Raising a lower bound a few operators at a time: one C–N σ bond and one lone pair of the molecule NC1CC1O with its N–C2 bond stretched to 2.35 Å

The molecule C₃H₇NO (SMILES NC1CC1O, with its heavy atoms numbered from the left), with its N–C2 bond stretched from 1.43 to 2.35 Å. We keep 4 electrons in 3 atom-centred combinations of RHF/6-31G* orbitals, and freeze the other 36. They are 1 = p(N→C2), 2 = sp(C2→N), 3 = sp(N).

Let a_p and b_p remove an up and a down electron from orbital p, and E_pq = a_p†a_q + b_p†b_q. Then H = Σ h_pq E_pq + ½ Σ (pq|rs) (E_pq E_rs − δ_qr E_ps) is defined by these rounded integrals, with h_pq = h_qp and (pq|rs) = (qp|rs) = (rs|pq). Any others are set to zero. That can drop small repulsion integrals, apart from their mean field, which we add to h. With that and the rounding, this H is only a model of the active space. Energies are in millihartree.
h11 = −1921, h22 = −1188, h33 = −2088, h12 = −102, h13 = −117, h23 = −35
(11|11) = 680, (11|22) = 309, (11|33) = 592, (22|22) = 633, (22|33) = 257, (33|33) = 747
(12|12) = 9, (13|13) = 60
(11|12) = −10, (11|13) = 34, (22|12) = −11, (22|13) = 28, (22|23) = −6, (33|12) = −15, (33|13) = 12, (33|23) = 4
(12|13) = 3, (13|23) = −4

E₀ is the lowest energy of this finite-basis H for 4 electrons with total spin 0. ⟨H⟩ is linear in the moments γ_pq = ⟨E_pq⟩ and Γ(pq|rs) = ⟨E_pq E_rs⟩ − δ_qr γ_ps, the spin-free one- and two-electron reduced density matrices (RDMs). As H is real, we can take the state to be real, with γ_pq = γ_qp and Γ(pq|rs) = Γ(rs|pq) = Γ(qp|sr). Minimizing ⟨H⟩ over all values of the moments that meet a chosen set of necessary conditions is a semidefinite program, and gives a lower bound (the variational 2-RDM method, or bootstrap).

Our operators are the excitations E_pq, the triplet excitations M_pq = √6 b_p†a_q, the singlet pairs S_pq = b_q a_p + b_p a_q, the triplet pairs T_pq = √6 a_q a_p, the hole pairs S† and T†, and c_p = √2 a_p and c†. The square roots only clear fractions. Averaging a state over all directions of its spin leaves γ and Γ unchanged, so we always do so, for trial states too. Then γ and Γ determine the averages of our operators' products. Normal ordering gives
⟨E_pq†E_rs⟩ = δ_pr γ_qs + Γ(qp|rs)
⟨M_pq†M_rs⟩ = 3δ_pr γ_qs − Γ(qp|rs) − 2Γ(qs|rp)
⟨S_pq†S_rs⟩ = Γ(pr|qs) + Γ(ps|qr)
⟨c_p†c_q⟩ = γ_pq
For holes, replace γ_pq by 2δ_pq − γ_pq, and add 2δ_pq w_rs + 2δ_rs w_pq − δ_ps w_rq − δ_rq w_ps to each Γ(pq|rs), where w = δ − γ.

The N-representability conditions that we impose are:
- Sum rules, two for the number of electrons and one for the total spin: R = Σ γ_pp − 4, R_pq = Σ_r Γ(pq|rr) − 3γ_pq and V_pq = Σ_r Γ(pr|rq) are zero.
- Box bounds: 0 ≤ γ_pp ≤ 2, 0 ≤ Γ(pp|qq) ≤ 4, and any other γ is within ±1 and Γ within ±2.
- ⟨A†A⟩ ≥ 0 for each single operator A above.
- The square O†O has ⟨O†O⟩ ≥ 0 for every real combination O of the operators in a chosen basis, so that their moment matrix ⟨A†B⟩ is positive semidefinite. It has a block for each type of operator, and the constant 1 counts as type E. Complete blocks give the P (S, T), Q (S†, T†) and G (E, M) conditions. With only two holes, Q alone would already be exact.

This H is small enough to diagonalize, so we do that first. To make a trial state, we take the main kets of the exact lowest state, and optimize and round their amplitudes. This trial state, which we don't normalize, gives an upper bound. In its kets, pq creates the singlet pair a_p†b_q† + a_q†b_p†, and pp creates a_p†b_p†.
ψ = 50|12 33⟩ + 34|11 33⟩ + 23|22 33⟩ − 3|11 23⟩ − 2|11 22⟩ − |13 22⟩
Its energy is U ≈ −4741.571, and its correlation energy, counted from the determinant of its most occupied natural orbitals, is 49. The orbitals hold 1.10, 0.91 and 2.00 electrons, each rounded separately. By the gap we mean U minus the lower bound, and by a gain or loss a rise or fall of the lower bound. We also solve with complete blocks beforehand, and use that bound and E₀ to judge our progress and decide when to stop.

We start with an empty basis. The bound is then −5278.

At each step we look for single operators or small groups that would rule out the current minimizer, and shortlist them, mainly by cheap estimates that use ψ. We try each candidate by solving again, and keep the one that raises the bound most per operator. Those that we show or work through are picked afterwards: the winner, and a sample that favours large gains and violations. Choices are made before rounding, and ties or very near ties are broken arbitrarily. Gains, losses and computed bounds follow from the rounded gaps, so a very small gain or loss shows as zero. Moments, matrix entries, weights and other diagnostics are each rounded from unrounded values, so they can disagree in the last digits, or show as zero when small. Numbers are computed in floating point unless they are called proved. Proved bounds are rounded outwards, and the windows between them come from the printed numbers, as do percentages. By the minimizer we mean the optimal moments, taken near their analytic centre if they aren't unique.

The dual solution is a certificate: it writes ⟨H⟩ as the bound plus nonnegative terms, such as weighted squares. A term's slack is its value in ψ, so the slacks add up to the gap and show where the bound, or ψ, falls short. In a tight certificate, an operator's square can therefore have a large weight only if the operator nearly annihilates ψ. A certificate's split into squares isn't unique, so squares that we quote in different places can come from different splits.

Step 1. The gap is 536. We try 22 candidates, and show 8.
(a) The minimizer has Γ(12|12) = −2 (0.23 in ψ; coefficient 9 in ⟨H⟩, counting every term with this moment) and Γ(12|13) = −2 (0.02 in ψ; coefficient 6 in ⟨H⟩). For A = M12, B = M21 and C = M31,
⟨A†A⟩ = 3γ22 − 2Γ(11|22) − Γ(12|21) = 0
⟨A†B⟩ = −3Γ(12|12) = 6, ⟨B†B⟩ = 3γ11 − 2Γ(11|22) − Γ(12|21) = 0
⟨A†C⟩ = −3Γ(12|13) = 6, ⟨B†C⟩ = −2Γ(11|23) − Γ(12|31) = −3, ⟨C†C⟩ = 3γ11 − 2Γ(11|33) − Γ(13|31) = 0
So O = A − 0.8B − 0.8C has ⟨O†O⟩ = −23, against 2.5 in ψ.
Adding M12, M21 and M31 would constrain Γ(12|12), Γ(12|13) and Γ(11|23), whose box-bound terms have slack 20 + 12 + 4 = 36. They gain 32.
(b) The minimizer has Γ(13|13) = −2 (−0.01 in ψ; coefficient 60 in ⟨H⟩), γ11 = 1, γ33 = 2 and Γ(13|31) = −1. For O = E31 + 0.8 E13,
⟨O†O⟩ = [γ11 + Γ(13|31)] + 0.64[γ33 + Γ(13|31)] + 1.6Γ(13|13) = 0.00 + 0.64 − 3.20 = −2.56, against 0.56 in ψ.
Adding E13 and E31 would constrain Γ(13|13), whose box-bound term has slack 119. They gain 113.
(c) The minimizer has Γ(11|11) = 0 and Γ(33|33) = 2. For O = S11† + S33†,
⟨O†O⟩ = [4 − 4γ11 + 2Γ(11|11)] + [4 − 4γ33 + 2Γ(33|33)] + 4Γ(13|13) = 0.00 + 0.00 − 8.00 = −8.00, against 0.26 in ψ.
Adding S11† and S33† would constrain Γ(13|13), whose box-bound term has slack 119. They gain 120.
Gains from other candidates: E22 and E32 → 38; M13 and M31 → 113; S11 and S33 → 97; S22 and S23 → 39; S11†, S23† and S33† → 154.
We keep S11† and S33†.

In tables, O combines the new operators, and perhaps some already in the basis, so that its square has a negative average at the minimizer.

Step 2. The gap is 416. We try 22 candidates, and show 6.
Terms with most slack, taking at most one from each block: 44(2 − Γ(13|33)) has 86; 64(1 − γ23) has 65.
The off-diagonal moments that lower the minimizer's energy most, relative to ψ, are γ13 = 1 (0.04 in ψ; coefficient −234 in ⟨H⟩), Γ(11|13) = −1 (0.05 in ψ; coefficient 68 in ⟨H⟩) and γ23 = 1 (−0.01 in ψ; coefficient −70 in ⟨H⟩).
The minimizer has γ23 = 1 (−0.01 in ψ; coefficient −70 in ⟨H⟩), γ13 = 1 (0.04 in ψ; coefficient −234 in ⟨H⟩), γ11 = 1, γ12 = 1, γ22 = 1 and γ33 = 2. For O = c3† + 0.7 c1† + 0.7 c2†,
⟨O†O⟩ = [2 − γ33] + 0.49[2 − γ11] + 0.49[2 − γ22] − 1.4γ13 − 1.4γ23 − 0.98γ12 = 0.00 + 0.49 + 0.49 − 1.40 − 1.40 − 0.98 = −2.80, against 0.12 in ψ.
Adding c1†, c2† and c3† would constrain γ23, γ12 and γ13, whose box-bound terms have slack 65 + 36 + 29 = 130. They gain 122.
Other candidates:
add | O | ⟨O†O⟩ | in ψ | gain
E31, E33 | E31 − 0.5 E33 | −2.0 | 0.93 | 106
M12, M21 | M12 − M21 | −12 | 2.9 | 18
S11, S22 | S11 + S22 | −8.0 | 2.0 | 18
S13† | S11† + S13† | −8.0 | 0.34 | 56
S23† | S11† + S23† | −8.0 | 0.40 | 34
We keep S13†, which puts a singlet pair into p(N→C2) and sp(N). Since S13† puts an electron into the nearly full sp(N), it nearly annihilates ψ, and its square averages to only 0.0006 there. The new certificate has S13† in the square of S13† + 0.11 S11† − 0.03 S33†, with weight 78, and its cross terms with S13† supply 34 of the coefficient 68 of Γ(11|13) in ⟨H⟩.

Step 3. The gap is 360. We try 22 candidates, and show 10.
(a) The minimizer has γ23 = 1 (−0.01 in ψ; coefficient −70 in ⟨H⟩), γ13 = 1 (0.04 in ψ; coefficient −234 in ⟨H⟩), γ11 = 1, γ12 = 1, γ22 = 1 and γ33 = 2. For O = c3† + 0.7 c1† + 0.7 c2†,
⟨O†O⟩ = [2 − γ33] + 0.49[2 − γ11] + 0.49[2 − γ22] − 1.4γ13 − 1.4γ23 − 0.98γ12 = 0.00 + 0.49 + 0.49 − 1.40 − 1.40 − 0.98 = −2.80, against 0.12 in ψ.
Adding c1†, c2† and c3† would constrain γ23, γ13 and γ12, whose box-bound terms have slack 65 + 41 + 36 = 142. They gain 153.
(b) The minimizer has Γ(12|13) = −2 (0.02 in ψ; coefficient 6 in ⟨H⟩) and Γ(12|22) = 2 (0.34 in ψ; coefficient −22 in ⟨H⟩). For A = M12, B = M31 and C = M22,
⟨A†A⟩ = 3γ22 − 2Γ(11|22) − Γ(12|21) = 0
⟨A†B⟩ = −3Γ(12|13) = 6, ⟨B†B⟩ = 3γ11 − 2Γ(11|33) − Γ(13|31) = 0
⟨A†C⟩ = −3Γ(12|22) = −6, ⟨B†C⟩ = −2Γ(12|23) − Γ(13|22) = 3, ⟨C†C⟩ = 3γ22 − 3Γ(22|22) = 3
So O = A − 0.9B + 0.7C has ⟨O†O⟩ = −22, against 0.1 in ψ.
Adding M12, M22 and M31 would constrain Γ(12|23), Γ(12|13) and Γ(12|22), whose box-bound terms have slack 42 + 12 + 3 = 57. They gain 88.
Gains from other candidates: E22 and E23 → 40; M12, M21 and M31 → 32; M12 and M31 → 12; M21 and M23 → 69; S22 and S23 → 39; S12† → 20; S22† → 18; S23† → 34.
We keep c1†, c2† and c3†. The operator c2† + 1.1 c1† puts an electron into the bonding combination of sp(C2→N) and p(N→C2), φ2 + 1.1φ1 (where φ_p is orbital p), which already holds 1.86 electrons. So its square averages to only 0.32 in ψ, against 1.1 for c2† alone. The new certificate has c2† in the square of c1† + 0.99 c2† + 0.29 c3†, with weight 121, and its cross terms with c2† supply all of the coefficient −70 of γ23 in ⟨H⟩.

Step 4. The gap is 206.7. We try 22 candidates, and show 11.
Terms with most slack: the square of S22† with weight 60 has 42; 18(2 − Γ(22|23)) has 36.
(a) The minimizer has Γ(13|23) = 2 (0.03 in ψ; coefficient −8 in ⟨H⟩), γ11 = 1.00, γ33 = 2.00, Γ(13|31) = −1 and Γ(23|32) = −1.00. For O = E31 − 0.8 E23,
⟨O†O⟩ = [γ11 + Γ(13|31)] + 0.64[γ33 + Γ(23|32)] − 1.6Γ(13|23) = 0.00 + 0.64 − 3.20 = −2.56, against 0.66 in ψ.
Adding E23 and E31 would constrain Γ(13|23), whose box-bound term has slack 16. They gain 15.7.
(b) The minimizer has Γ(11|12) = −1.00 (0.51 in ψ; coefficient −20 in ⟨H⟩), γ12 = 1.00, γ22 = 1, Γ(11|11) = 0.00, Γ(11|22) = 1.00 and Γ(12|21) = 1.00. For O = S11† + 0.8 S12†,
⟨O†O⟩ = [4 − 4γ11 + 2Γ(11|11)] + 0.64[2 − γ11 − γ22 + Γ(11|22) + Γ(12|21)] + 1.6[2Γ(11|12) − 2γ12] = 0.00 + 1.28 − 6.40 = −5.12, against 0.17 in ψ.
Adding S12† would constrain Γ(13|23), whose box-bound term has slack 16. It gains 20.2.
Gains from other candidates: E22 and E32 → 34.6; M12 and M21 → 18.0; M13 and M32 → 16.0; M22 and M32 → 35.8; S11 and S22 → 18.0; S11 and S23 → 11.8; S22 and S23 → 35.8; S22† → 18.0; S23† → 16.3.
We keep S12†, which puts a singlet pair into p(N→C2) and sp(C2→N).

Step 5. The gap is 186.5. We try 22 candidates.
Off the diagonal, the energy is lowered most by γ12 = 1.00 (0.85 in ψ; coefficient −204 in ⟨H⟩), Γ(22|23) = 2 (0.02 in ψ; coefficient −12 in ⟨H⟩) and Γ(12|12) = −2 (0.23 in ψ; coefficient 9 in ⟨H⟩).
As a check, we then solve for each operator not yet in block S†, with these gains: S22† → 33.1; S23† → 51.6.
The best of these is also the best of our candidates. We keep S23†, which puts a singlet pair into sp(C2→N) and sp(N). To see why S23† and S12† go together, note that S23†|11 23⟩ = S12†|12 33⟩. These kets have amplitudes −3 and 50 in ψ, so they cancel in S23† + 0.06 S12†. Its square averages to 0 in ψ, against 0.0054 for S23† alone. The new certificate has S23† in the square of S23† + 0.04 S33† + 0.03 S12† + 0.011 S11† + …, with weight 133, and its cross terms with S23† supply all of the coefficient 6 of Γ(12|13) in ⟨H⟩.

If a square averages to −v at the minimizer, forcing it up to zero should raise the bound by about kv²/2, where k is its stiffness. A new operator often gains more than that, since it allows other squares too. One extra solve gives the stiffness of every square: 1/k = gᵀ(∇²Φ)⁻¹g, where g is the gradient of that average with respect to the independent moments, and Φ = −μ Σ log det is the interior-point solver's barrier, summed over the blocks and scalar inequalities, at the central path's point with μ = gap/200. These estimates can be a poor guide, so we leave them out at steps where box bounds account for much of the gap, and out of a step's table, or its set of worked examples, if that has an estimate far above the gap.

Step 6. The gap is 134.9. We try 14 candidates, and show 9.
Slack in each block or other part of the certificate, leaving out any that rounds to zero: box bounds 20, single operators 42, S† 34, c† 39.
(a) The minimizer has Γ(11|12) = 1.00 (0.51 in ψ; coefficient −20 in ⟨H⟩), γ11 = 1.00, Γ(11|11) = 0.00, Γ(11|22) = 1.00 and Γ(12|21) = 1.00. For O = M21 + 0.6 M11,
⟨O†O⟩ = [3γ11 − 2Γ(11|22) − Γ(12|21)] + 0.36[3γ11 − 3Γ(11|11)] − 3.6Γ(11|12) = 0.00 + 1.08 − 3.60 = −2.52, against 0.03 in ψ.
Adding M11 and M21 would give the enlarged matrix the lowest eigenvalue −1.8, whose eigenvector's square has stiffness 18, which suggests a gain of 29. They gain 111.2.
(b) The minimizer has Γ(12|12) = −2 (0.23 in ψ; coefficient 9 in ⟨H⟩), γ22 = 1.00 and Γ(22|22) = 0.00. For O = S11† + S22†,
⟨O†O⟩ = [4 − 4γ11 + 2Γ(11|11)] + [4 − 4γ22 + 2Γ(22|22)] + 4Γ(12|12) = 0.00 + 0.00 − 8.00 = −8.00, against 1.9 in ψ.
Adding S22† would give eigenvalue −4.3 and stiffness 35, so we expect 324, except that a gain can't exceed the gap. It gains 134.9.
(c) The minimizer has γ33 = 2.00, Γ(12|33) = 2.00 and Γ(33|33) = 2.00. For O = E12 + E21 − 0.7 E33,
⟨O†O⟩ = [γ22 + Γ(12|21)] + [γ11 + Γ(12|21)] + 0.49[γ33 + Γ(33|33)] + 2Γ(12|12) − 2.8Γ(12|33) = 2.00 + 2.00 + 1.96 − 4.00 − 5.60 = −3.64, against 1.2 in ψ.
Adding E12, E21 and E33 would give eigenvalue −1.5 and stiffness 190, so we expect 214, except that a gain can't exceed the gap. They gain 18.0.
Gains from other candidates: E11 and E12 → 50.8; M12 and M21 → 18.0; M21 and M22 → 101.2; M21 and M31 → 0.4; S11 and S12 → 76.2; S11 and S22 → 18.0.
We keep S22†, which puts a singlet pair into sp(C2→N). Note that S22†|11 33⟩ = −S12†|12 33⟩. These kets have amplitudes 34 and 50 in ψ, so they cancel in S22† + 0.68 S12†. Its square averages to 0 in ψ, against 0.69 for S22† alone. The new certificate has S22† in the square of S22† + 0.69 S12† + 0.17 S23† + 0.023 S11†, with weight 100, and its cross terms with S22† supply all of the coefficient 9 of Γ(12|12) in ⟨H⟩.

With 9 operators added, the bound is −4741.589 and the gap is 0.018. We stop here, because little is left to gain in this way.

Completing every block, which gives all of P, Q and G, would leave a gap of 0.018. Adding the T1 and T2 conditions as well, ⟨O†O + OO†⟩ ≥ 0 for every cubic O, would leave 0.018.

For a proof in whole numbers, we take the conditions that we chose, and leave out operators or split blocks wherever that loses little. We then search for whole numbers near their sum-of-squares certificate for 20⟨H⟩, by lattice reduction and simulated annealing, having found nothing good enough for 4⟨H⟩ or 10⟨H⟩. Each Gram matrix Z below is given by its lower triangle. It is positive semidefinite, since in Gaussian elimination every pivot is positive, and so Σ Z_AB ⟨A†B⟩ ≥ 0.

S13†: 7646
S33†: 270 5273
S11†: 490 300 2988
S23†: 1300 440 30 2936
S22†: 0 0 45 340 1993
S12†: 430 −40 1390 430 1380 1596
Pivots: 7646, 5263, 2941, 2684, 1949, 0.15

Sum rules: −7365 R + 3287 R11 − 3200 R12 + 260 R13 + 1297 R22 − 860 R23 + 907 R33 − 2463 V11 − 2760 V12 − 860 V13 + 1047 V22 − 740 V23 − 3983 V33
Subtract the averages of all these from 20⟨H⟩. For example, these coefficients of 20⟨H⟩ split as follows:
γ12: −4080 = −13680 (S†) + 9600 (sum rules)
γ13: −4680 = −3900 (S†) − 780 (sum rules)
Γ(11|12): −400 = 5560 (S†) − 5960 (sum rules)
Γ(12|33): −600 = 2600 (S†) − 3200 (sum rules)
Γ(13|31): 1200 = 7646 (S†) − 6446 (sum rules)
Every moment cancels, and the remainder is −94832.
So E₀ ≥ −94832/20. The computed bound was −4741.589, so this shorter proof gives up 0.011.

With the trial state, we have proved −4741.600 ≤ E₀ ≤ −4741.570, a window of 0.030, or 0.061% of ψ's correlation energy. Our earlier diagonalization gave E₀ ≈ −4741.588, so the lower bound is off by 0.012 and the upper by 0.018.